Where the heavier nuclei go in HeH₃⁴⁺ as an uneven chain

Sites 1–4 are fixed on the z axis at 0, 1.35, 2.25 and 4.05. Arrangement I has He on 1; II has He on 2; III has He on 3; IV has He on 4. The other sites hold protons. An electron in ℝ³ has H = −½Δ − Σ Zᵢ/rᵢ in atomic units, Zᵢ being the 4 charges and rᵢ its distances to them. How do I, II, III and IV rank by the ground energy E, and by E + U with the nuclear repulsion U?

Bounds are rounded outwards (lower ones down, upper ones up). Differences and the percentage come from the printed bounds.

First, each one's point group, its repulsion, and the upper bound from an atomic orbital exp(−Zᵢrᵢ) on the best site:
I (C∞v): U = 1/0.9 + 2/1.35 + 1/1.8 + 2/2.25 + 1/2.7 + 2/4.05 is in [4.9012, 4.9013]. Site 1 feels the potential 1/1.35 + 1/2.25 + 1/4.05 ≈ 1.43, and gives E ≤ −3.41.
II (C∞v): U = 2/0.9 + 2/1.35 + 1/1.8 + 1/2.25 + 2/2.7 + 1/4.05 is in [5.6913, 5.6914]. Site 2 feels the potential 1/0.9 + 1/1.35 + 1/2.7 ≈ 2.22, and gives E ≤ −4.12.
III (C∞v): U = 2/0.9 + 1/1.35 + 2/1.8 + 2/2.25 + 1/2.7 + 1/4.05 is in [5.5802, 5.5803]. Site 3 feels the potential 1/0.9 + 1/1.8 + 1/2.25 ≈ 2.11, and gives E ≤ −4.02.
IV (C∞v): U = 1/0.9 + 1/1.35 + 2/1.8 + 1/2.25 + 2/2.7 + 2/4.05 is in [4.6419, 4.6420]. Site 4 feels the potential 1/1.8 + 1/2.7 + 1/4.05 ≈ 1.17, and gives E ≤ −3.17.

By Lieb's monotonicity theorem, E can't fall if none of the 6 distances shrinks. No matching of equal nuclei does that for any two of I, II, III and IV.

Write E = −k²/2. Relative to −½Δ + k²/2, each k/rᵢ has the eigenvalue 1/n on the nth shell of Sturmians (hydrogen orbitals with exponent k) about its site. Raising these to 1/(N+1) past shell N can only strengthen the attraction, and dropping them only weaken it, so finite matrices enclose E (Birman–Schwinger). The table has these enclosures, and how many of the 6 pairs they order.
N | I | II | III | IV | by E | by E+U | time
2 | [−4.60, −2.70] | [−4.92, −3.26] | [−4.88, −3.14] | [−4.52, −2.34] | 0 | 0 | 40 ms
4 | [−3.83, −3.23] | [−4.36, −3.88] | [−4.27, −3.82] | [−3.58, −2.94] | 3 | 0 | 50 ms
6 | [−3.66, −3.43] | [−4.26, −4.10] | [−4.19, −4.04] | [−3.38, −3.12] | 5 | 0 | 60 ms
8 | [−3.62, −3.50] | [−4.232, −4.166] | [−4.157, −4.097] | [−3.32, −3.19] | 6 | 3 | 90 ms
12 | [−3.588, −3.550] | [−4.217, −4.194] | [−4.143, −4.122] | [−3.282, −3.238] | 6 | 6 | 0.2 s

With the best bounds above, the differences in E are III − II in [0.051, 0.095], I − III in [0.534, 0.593] and IV − I in [0.268, 0.350]. So II < III < I < IV. The widest enclosure is 4.8% of the least difference between II and IV, 0.912. The differences in E + U are IV − I in [0.008, 0.091], III − IV in [0.033, 0.099] and II − III in [0.016, 0.061]. So I < IV < III < II. I beats IV although its nuclei repel more.